Handy–Bessis bounds for the potential 5/r − r + r² (three dimensions, ℓ = 2)

A particle in three dimensions has H = p² + V(r), with V = 5/r − r + r² and ħ = 2m = 1. Its angular momentum is ℓ = 2. Bound the lowest level of this sector, E₀.

Bounds, including derived ones, are rounded outwards (lower ones down, upper ones up). Widths come from the printed numbers.

The reduced radial function u obeys −u″ + Uu = Eu, with U = 6r⁻² + 5r⁻¹ − r + r², and vanishes at the origin like r³. The lowest state has no node, so μₜ = ∫rᵗ Gu dr, with G = r³, are the moments of a positive measure. For a test function Gh, (H − E)Gh = GR with
  R = −h″ − 6r⁻¹h′ + (r² − r + 5r⁻¹ − E)h.
At E = E₀, ∫GRu dr = 0. Taking h = rᵗ gives
  μₜ₊₂ − μₜ₊₁ − Eμₜ + 5μₜ₋₁ − t(t + 5)μₜ₋₂ = 0
With μ₀ = 1, in terms of E, μ₁ and μ₋₁,
  μ₂ = E + μ₁ − 5μ₋₁
  μ₃ = −5 + E + μ₁ + Eμ₁ + μ₋₁
  μ₄ = 9 + E + E² − 4μ₁ + 2Eμ₁ + μ₋₁ − 5Eμ₋₁
  μ₅ = 9 − 9E + 2E² + 15μ₁ + 3Eμ₁ + E²μ₁ + 26μ₋₁ − 4Eμ₋₁

Their Hankel matrix must be positive, also when weighted by r⁻¹. For instance,
  μ₂ − μ₁² = E + μ₁ − 5μ₋₁ − μ₁² ≥ 0
  μ₁μ₃ − μ₂² = −E² − 5μ₁ − Eμ₁ + 10Eμ₋₁ + Eμ₁² + 11μ₁μ₋₁ − 25μ₋₁² ≥ 0
Where that fails, some h has R > 0, which the integral above forbids at E₀. At E = 6.8,
  h = r² − 7r + 12.9
  h′ = 2r − 7
  h″ = 2
  R = r⁴ − 8r³ + 13.1r² + 39.7r − 136.72 + 106.5r⁻¹
R is positive for r > 0, with minimum 0.19 at r ≈ 1.83. As h > 0 too, the local energy E + R/h exceeds E, and E₀ > 6.8 (Barta).
At E = 7.9,
  h = r⁶ − 22r⁵ + 196.3r⁴ − 895r³ + 2131r² − 2319r + 639.8
  h′ = 6r⁵ − 110r⁴ + 785.2r³ − 2685r² + 4262r − 2319
  h″ = 30r⁴ − 440r³ + 2355.6r² − 5370r + 4262
  R = r⁸ − 23r⁷ + 210.4r⁶ − 912.5r⁵ + 1299.23r⁴ + 4702r³ − 25417.9r² + 49815.3r − 46483.42 + 17113r⁻¹
R is positive for r > 0, with minimum 0.39 at r ≈ 2.72. Here h changes sign at r ≈ 0.401 and 3.90. Kept only where h < 0, so that hR < 0, the test function is a trial state of energy below E, so E₀ < 7.9.
The table has the best bounds found as more moments are used, each with an exactly checked h. Diagonalization guides the search for E. The interval's width is relative to the first excitation energy in this sector, E₁ − E₀ ≈ 3.50.

moments up to | matrix size | E₀ | width | seconds
r² | 2 | ≥ 4.0 | — | 0.02
r⁴ | 3 | ≥ 6.8 | — | 0.03
r⁶ | 4 | [7.31, 10.1] | 0.80 | 0.04
r⁸ | 5 | [7.52, 7.88] | 0.10 | 0.04
r¹⁰ | 6 | [7.742, 7.87] | 0.037 | 0.06
r¹² | 7 | [7.755, 7.785] | 0.0086 | 0.06
r¹⁴ | 8 | [7.7668, 7.7716] | 0.0014 | 0.07
r¹⁶ | 9 | [7.76991, 7.7712] | 3.7×10⁻⁴ | 0.09
r²⁰ | 11 | [7.770095, 7.770137] | 1.2×10⁻⁵ | 0.1
r²⁴ | 13 | [7.7701188, 7.77012057] | 5.1×10⁻⁷ | 0.2
r²⁸ | 15 | [7.77012015, 7.77012019] | 1.1×10⁻⁸ | 0.3

With moments up to r⁸: without the matrix weighted by r⁻¹, only E₀ ≥ 3.4 is found. Any positive factor may multiply both the measure and the test function, which changes the recursion. With moments up to r⁸, and factors scaled to the diagonalized state's size:

factor | E₀ | width
exp(−0.7r) | [7.723, 8.00] | 0.079
exp(−2r) | [7.70, 7.83] | 0.037
exp(−4r) | [7.65, 7.92] | 0.077
exp(−0.15r²) | [7.754, 7.84] | 0.025
exp(−0.4r²) | [7.76966, 7.77030] | 1.8×10⁻⁴
exp(−r²) | ≤ 8.18 | —

With the factor exp(−0.4r²),
  R = −h″ + (1.6r − 6r⁻¹)h′ + (0.36r² − r + 5.6 + 5r⁻¹ − E)h
  0.36μₜ₊₂ − μₜ₊₁ + [0.8(2t + 7) − E]μₜ + 5μₜ₋₁ − t(t + 5)μₜ₋₂ = 0
At E = 7.764,
  h = r⁴ − 12r³ + 32r² + 28r + 75.5
  h′ = 4r³ − 36r² + 64r + 28
  h″ = 12r² − 72r + 64
  R = 0.36r⁶ − 5.32r⁵ + 27.756r⁴ − 48.552r³ − 63.668r² + 356.708r − 471.382 + 209.5r⁻¹
R is positive for r > 0, with minimum 0.16 at r ≈ 2.40. Also h > 0, so E₀ > 7.764.
At E = 7.786,
  h = r⁴ + 1000r³ − 2400r² − 11800r − 13400
  h′ = 4r³ + 3000r² − 4800r − 11800
  h″ = 12r² + 6000r − 4800
  R = 0.36r⁶ + 359r⁵ − 1859.786r⁴ + 771r³ + 9506.4r² − 15685.2r + 3892.4 + 3800r⁻¹
R is positive for r > 0, with minimum 150 at r ≈ 2.54. Here h changes sign at r ≈ 5.16, so E₀ < 7.786.

moments up to | E₀ with this factor | width | seconds
r² | ≥ 7.34 | — | 0.02
r⁴ | [7.59, 7.85] | 0.074 | 0.03
r⁶ | [7.7659, 7.781] | 0.0043 | 0.04
r⁸ | [7.76966, 7.77030] | 1.8×10⁻⁴ | 0.05
r¹⁰ | [7.770113, 7.770138] | 7.1×10⁻⁶ | 0.07
r¹² | [7.7701195, 7.77012036] | 2.5×10⁻⁷ | 0.07

Together, these bounds put E₀ in [7.77012015, 7.77012019].

Perturbation theory about the Coulomb potential −12/r, whose lowest state is r³ exp(−2r), multiplies that state by 1 + h₁ + h₂ + …, with
  h₁ = (68r − 3r² − 2r³)/24
  h₂ = (84245r² − 9545r³ − 4855r⁴ + 312r⁵ + 80r⁶)/23040
Its partial sums, of the terms as rounded, compare with the best bounds on E₀ as follows.

order | energy term | sum | (sum − nearer bound)/(E₁ − E₀)
0 and 1 | 109/12 ≈ 9.08 | 9.08 | 0.37
2 | −6967/2304 ≈ −3.02 | 6.06 | −0.49
3 | ≈ 3.52 | 9.58 | 0.52
4 | ≈ −3.38 | 6.20 | −0.45
5 | ≈ 8.01 | 14.21 | 1.8
6 | ≈ −90.34 | −76.13 | −24

Let E* be the lowest level for ℓ = 3. With test functions r⁴ exp(−0.4r²) h,
  R = −h″ + (1.6r − 8r⁻¹)h′ + (0.36r² − r + 7.2 + 5r⁻¹ − E)h
  0.36μₜ₊₂ − μₜ₊₁ + [0.8(2t + 9) − E]μₜ + 5μₜ₋₁ − t(t + 7)μₜ₋₂ = 0
  μ₂ = (−180 + 25E + 25μ₁ − 125μ₋₁)/9
  μ₃ = (−5625 + 625E − 1355μ₁ + 225Eμ₁ − 1325μ₋₁)/81
  μ₄ = (317025 − 83375E + 5625E² − 102500μ₁ + 11250Eμ₁ + 259375μ₋₁ − 28125Eμ₋₁)/729
At E = 9.2005,
  h = r⁴ − 10.9r³ + 24r² + 32.2r + 95.2
  h′ = 4r³ − 32.7r² + 48r + 32.2
  h″ = 12r² − 65.4r + 48
  R = 0.36r⁶ − 4.924r⁵ + 23.9395r⁴ − 37.92255r³ − 67.64r² + 338.9039r − 461.4476 + 218.4r⁻¹
R is positive for r > 0, with minimum 0.045 at r ≈ 2.43. Also h > 0, so E* > 9.2005.
At E = 9.24,
  h = r² − 5.5r − 2
  h′ = 2r − 5.5
  h″ = 2
  R = 0.36r⁴ − 2.98r³ + 5.94r² + 9.42r − 41.42 + 34r⁻¹
R is positive for r > 0, with minimum 0.064 at r ≈ 1.85. Here h changes sign at r ≈ 5.84, so E* < 9.24.
Moments up to r¹² put E* in [9.2020548, 9.20205556], and E* − E₀ in [1.43193461, 1.43193541].